Replacing the long-range repulsion in an acyclic C₁₁H₁₃ radical by a short-range lower bound

The molecule is C₁₁H₁₃, with the SMILES [CH2]C(=CC=C)C(C=C)=CC=C. Its 11 carbons, numbered in that order, have one π orbital each, and the 10 bonds are 1–2–3–4–5, 6–7–8, 9–10–11, 2–6 and 6–9. The Hamiltonian is H = −t Σ hᵢⱼ + U Σ nᵢ↑nᵢ↓ + Σ Vᵢⱼ(nᵢ − 1)(nⱼ − 1), where hᵢⱼ = Σσ (c†ᵢσ cⱼσ + h.c.) hops along a bond. Here t = 2.4 eV and U = 8 eV. The geometry is idealized as flat, with bonds of 1.4 Å and 120° angles; 6–2–3–4, 1–2–6–9, 2–3–4–5, 9–6–7–8, 2–6–9–10 and 6–9–10–11 are trans. The last sum has each pair of atoms once. At r Å apart, Vᵢⱼ is the screened form U/(2√(1 + 0.6117r²)) rounded to 0.01 eV, which at the shortest distances gives 2.70 eV at 1.40 Å, 1.87 eV at 2.42 Å and 1.66 eV at 2.80 Å.

E₀ is the lowest energy of this finite Pariser–Parr–Pople model with 11 π electrons. How much of the repulsion can a short-range model keep, while staying below it as an operator?

Bounds are rounded outwards (lower ones down, upper ones up), and the uniform repulsion W is rounded down. Errors come from the printed numbers.

Up to one-body terms the repulsion is ½Σᵢⱼ Vᵢⱼnᵢnⱼ, with Vᵢᵢ = U. Some of its rows are:
atom 1: 8.00, 2.70, 1.87, 1.66, 1.16, 1.87, 1.66, 1.87, 1.31, 1.02, 0.82
atom 2: 2.70, 8.00, 2.70, 1.87, 1.31, 2.70, 1.87, 1.66, 1.87, 1.31, 1.02
atom 3: 1.87, 2.70, 8.00, 2.70, 1.87, 1.87, 1.31, 1.16, 1.66, 1.16, 0.98
atom 4: 1.66, 1.87, 2.70, 8.00, 2.70, 1.31, 1.02, 0.98, 1.16, 0.89, 0.78
atom 5: 1.16, 1.31, 1.87, 2.70, 8.00, 1.02, 0.82, 0.78, 0.98, 0.78, 0.72
atom 6: 1.87, 2.70, 1.87, 1.31, 1.02, 8.00, 2.70, 1.87, 2.70, 1.87, 1.31

Put xᵢ = nᵢ − 1, so that Σxᵢ = 0; all eigenvalues below are on such neutral vectors. If V − W is positive semidefinite on them, dropping ½x·(V − W)x can only lower the energy. This is Onsager's argument, and it leaves the repulsion W and a one-body potential. The simpler model's ground state, tried in the full H, also gives an upper bound. A uniform on-site W can be as large as V's least eigenvalue, 4.625 eV, whose charge pattern is (0.18, −0.53, 0.31, −0.15, 0.04, 0.57, −0.29, 0.09, −0.33, 0.18, −0.05). With W = 4.62 eV, the dropped term's mean in H's numerical ground state is spread over V's eigenvectors as follows.

eigenvalue v | ⟨x²⟩ along it | ½(v − 4.62)⟨x²⟩
4.625 | 0.5490 | 0.001
4.850 | 0.5136 | 0.059
5.000 | 0.4653 | 0.088
5.143 | 0.4848 | 0.127
5.444 | 0.4282 | 0.176
5.762 | 0.2707 | 0.155
6.595 | 0.2005 | 0.198
7.249 | 0.1468 | 0.193
9.033 | 0.0868 | 0.192
10.414 | 0.0364 | 0.105

A small semidefinite program then chooses, for each of three ranges, a W that is positive semidefinite on neutral vectors and makes that mean nearly least, and V − W ⪰ 0 is checked exactly after rounding. The table has each entry where some W isn't 0.

atom or pair | V | W on-site | W up to one bond | W up to two bonds
1 | 8.00 | 5.44 | 5.78 | 5.57
2 | 8.00 | 4.31 | 5.45 | 5.69
3 | 8.00 | 4.97 | 5.25 | 5.78
4 | 8.00 | 4.17 | 5.61 | 6.36
5 | 8.00 | 5.95 | 6.46 | 7.00
6 | 8.00 | 4.40 | 5.28 | 5.88
7 | 8.00 | 4.72 | 5.74 | 6.03
8 | 8.00 | 5.31 | 5.94 | 6.08
9 | 8.00 | 4.99 | 5.46 | 5.84
10 | 8.00 | 4.15 | 5.62 | 6.13
11 | 8.00 | 5.90 | 6.17 | 6.93
1–2 | 2.70 | 0 | 0.60 | 0.47
2–3 | 2.70 | 0 | 0.40 | 0.60
2–6 | 2.70 | 0 | 0.40 | 0.80
3–4 | 2.70 | 0 | 0.28 | 0.90
4–5 | 2.70 | 0 | 0.88 | 1.50
6–7 | 2.70 | 0 | 0.42 | 0.78
6–9 | 2.70 | 0 | 0.40 | 0.65
7–8 | 2.70 | 0 | 0.79 | 0.95
9–10 | 2.70 | 0 | 0.42 | 0.85
10–11 | 2.70 | 0 | 0.76 | 1.38
1–3 | 1.87 | 0 | 0 | 0.04
1–6 | 1.87 | 0 | 0 | 0.18
2–4 | 1.87 | 0 | 0 | 0.08
2–7 | 1.87 | 0 | 0 | 0.16
2–9 | 1.87 | 0 | 0 | 0.20
3–5 | 1.87 | 0 | 0 | 0.52
3–6 | 1.87 | 0 | 0 | 0.16
6–8 | 1.87 | 0 | 0 | 0.30
6–10 | 1.87 | 0 | 0 | 0.06
7–9 | 1.87 | 0 | 0 | 0.09
9–11 | 1.87 | 0 | 0 | 0.51

Each interacting model's energy is certified by Barta's inequality in Lieb's cone of spin-reflection-positive states, in about 0.8 s. The best determinant found gives −17.259 eV, which is 1.981 eV above the last row's upper bound. Errors are measured from that bound, as shares of this correlation energy.

W | largest eigenvalue of V − W | dropped term's mean in H's state | Σ⟨nᵢ↑nᵢ↓⟩ in the simpler model | E₀ ≥ | E₀ ≤ | lower bound's error
none (Hartree) | 10.41 | 8.645 | 2.67 | −30.846 | −16.105 | 586%
uniform on-site | 5.79 | 1.294 | 1.76 | −20.644 | −19.116 | 71%
on-site | 5.58 | 0.924 | 1.70 | −20.234 | −19.162 | 50%
up to one bond | 3.80 | 0.459 | 1.65 | −19.720 | −19.220 | 24%
up to two bonds | 2.46 | 0.298 | 1.63 | −19.548 | −19.231 | 16%
all of V | 0.00 | 0.000 | 1.59 | −19.241 | −19.240 | –

Cutting V off in the fluctuations x, while keeping the one-body potential, isn't safe. Taking U alone or U and the bonds' Vᵢⱼ as W leaves least eigenvalues of −3.38 and −3.92 eV in V − W, and gives energies of about −15.679 and −19.068 eV, both above E₀.